A Landau-level droplet of ten bosons at L = 4 with Coulomb repulsion: bounds from pair numbers

Ten bosons in the plane are restricted to one Landau level, with orbitals of angular momentum 0, 1, 2, … and total angular momentum L = 4, which leaves 5 states. A pair of relative angular momentum m (even) has the energy V_m = (2m − 1)!!/(2m)!!, which is 1/r in the lowest level, scaled. Bound the least interaction energy E.

After allowing for any numerical error, bounds are rounded outwards (lower ones down, upper ones up).

The energy is Σ V_m n_m, where n_m ≥ 0 is the mean number of pairs with that m, so conditions on the n_m bound it from below. The m of the 45 pairs sum to 10/2 times the part of L that isn't in the centre of mass, so Σ m n_m ≤ 10·4/2 = 20, a mean m ≤ 4/9. The optimum, on the convex hull of V_m, is n₀ = 35 and n₂ = 10, with V₀ = 1 and V₂ = 3/8, so E ≥ 35·1 + 10·(3/8) → 38.75.

The guiding-centre structure factor at wave number √x is a mean square. Averaged over directions, that says S(x) = 5 exp(x/2) + Σ n_m L_m(x) ≥ 0, with Laguerre's L_m. That optimum satisfies this at all 19 points tried, so nothing is gained.

From above, the best single configuration, in the orbitals 0⁸ 2² (exponents are occupations), has n₀, n₂, n₄ ≈ 36.38, 8.25, 0.38 and, from all its unrounded n_m, E ≤ 39.58. Diagonalization gives 35.00, 10.00, 0 and E ≤ 38.76. So the pair bound is already sharp, to within 10⁻⁶ before rounding.

For L = 1 to 6, the best of these methods, rerun at each L, put E in [45.00, 45.01], [41.87, 41.88], [40.31, 40.32], [38.75, 38.76], [37.18, 37.19], [35.62, 35.63]. So it falls strictly on reaching L = 2, 3, 4, 5 and 6, where the lowest state can't be a centre-of-mass excitation.